Two strictly correlated electrons in a spherical harmonic dot

In continuous three-dimensional space, two electrons have the angle-averaged density ρ of oscillator orbitals of unit length. By radial nodes and angular momentum, the occupations are 6/5 in (0, 0) and 4/5 in (1, 0). Pairs at distance d repel with w = 1/d. V is the least mean repulsion of any plan, a joint distribution of the two positions with density ρ.

Bounds on the repulsion are rounded outwards (lower ones down, upper ones up). Percentages come from the printed numbers, and the most that a wavefunction can save is rounded up.

The distance is at most r₁ + r₂, with equality on opposite sides of the centre. Its mean is therefore at most ∫rρ ≈ 1.2·1.128 + 0.8·1.693 = 2.708, and as w is falling and convex, V ≥ w(∫rρ) ≥ 0.369. Placing the second electron at −r₁ gives V ≤ ∫ρ/(4r) ≤ 0.527. Convexity also makes it best to match small radii with large ones, since swapping partners brings two distances closer together whenever one pair has both larger radii. With N(r) the mean number within r, the optimal plan has N(r₁) = t and N(r₂) = 2 − t, for t uniform in (0, 1). The two radii meet at r = 1.26.

To bound its energy, cut t into K equal slices. Since w is convex, a pair's mean repulsion in a slice is at least w at its mean distance (Jensen), and at most the chord of w there, drawn across all distances that the positions' ranges allow (w at the least, if they are unbounded). For K = 5, with the chords from unrounded radii:
t | inner radius | outer radius | mean distance | repulsion ≥ | ≤
0 to 0.2 | 0 to 0.525 | 2.31 to ∞ | 0.3815 + 2.614 | 0.333 | 0.433
0.2 to 0.4 | 0.525 to 0.709 | 2.00 to 2.31 | 0.6206 + 2.146 | 0.361 | 0.365
0.4 to 0.6 | 0.709 to 0.875 | 1.75 to 2.00 | 0.792 + 1.87 | 0.375 | 0.378
0.6 to 0.8 | 0.875 to 1.05 | 1.50 to 1.75 | 0.9613 + 1.623 | 0.386 | 0.390
0.8 to 1 | 1.05 to 1.26 | 1.26 to 1.50 | 1.15 + 1.38 | 0.395 | 0.399

Averaging over the slices, with the last upper bound standing for V in gap/V:
K | V ≥ | V ≤ | gap/V | time
1 | 0.369 | 0.795 | 115% | <0.01 s
2 | 0.370 | 0.471 | 27% | <0.01 s
5 | 0.3700 | 0.3930 | 6.2% | 0.02 s
20 | 0.37073 | 0.37359 | 0.77% | 0.06 s
100 | 0.37076 | 0.37109 | 0.089% | 0.3 s
500 | 0.370768 | 0.370809 | 0.011% | 1 s

The dual certificate is the Kantorovich potential u, with u′(r) = w′(r + f), where f is the partner's radius, and u(∞) = 0. Then u(r₁) + u(r₂) − w(d) is greatest on the plan, where it equals 0.712, so V = ∫ρu − 0.712. Uncertified values:
r | N(r) | f | w(r + f) | u(r) | u(f)
0.18 | 0.010 | 3.12 | 0.303 | 0.699 | 0.316
0.31 | 0.049 | 2.75 | 0.327 | 0.686 | 0.353
0.47 | 0.151 | 2.41 | 0.347 | 0.668 | 0.391
0.62 | 0.297 | 2.146 | 0.362 | 0.649 | 0.425
0.75 | 0.449 | 1.94 | 0.372 | 0.631 | 0.453
0.87 | 0.594 | 1.755 | 0.381 | 0.614 | 0.479
1 | 0.744 | 1.57 | 0.389 | 0.595 | 0.507
1.1 | 0.851 | 1.44 | 0.394 | 0.580 | 0.527
1.3 | 1.036 | 1.22 | 0.397 | 0.548 | 0.561
1.6 | 1.281 | 0.977 | 0.388 | 0.502 | 0.598
2 | 1.599 | 0.710 | 0.369 | 0.444 | 0.637
2.4 | 1.844 | 0.476 | 0.348 | 0.393 | 0.667

Two independent electrons with this density would repel by half the Hartree energy, 0.6775. Keeping one inside r = 1.26 and one outside, at random angles, gives the outer one's ⟨1/r⟩ = 0.5466, which gains 43% of the possible saving. No wavefunction with this density can save more than 45.3% of the 0.6775.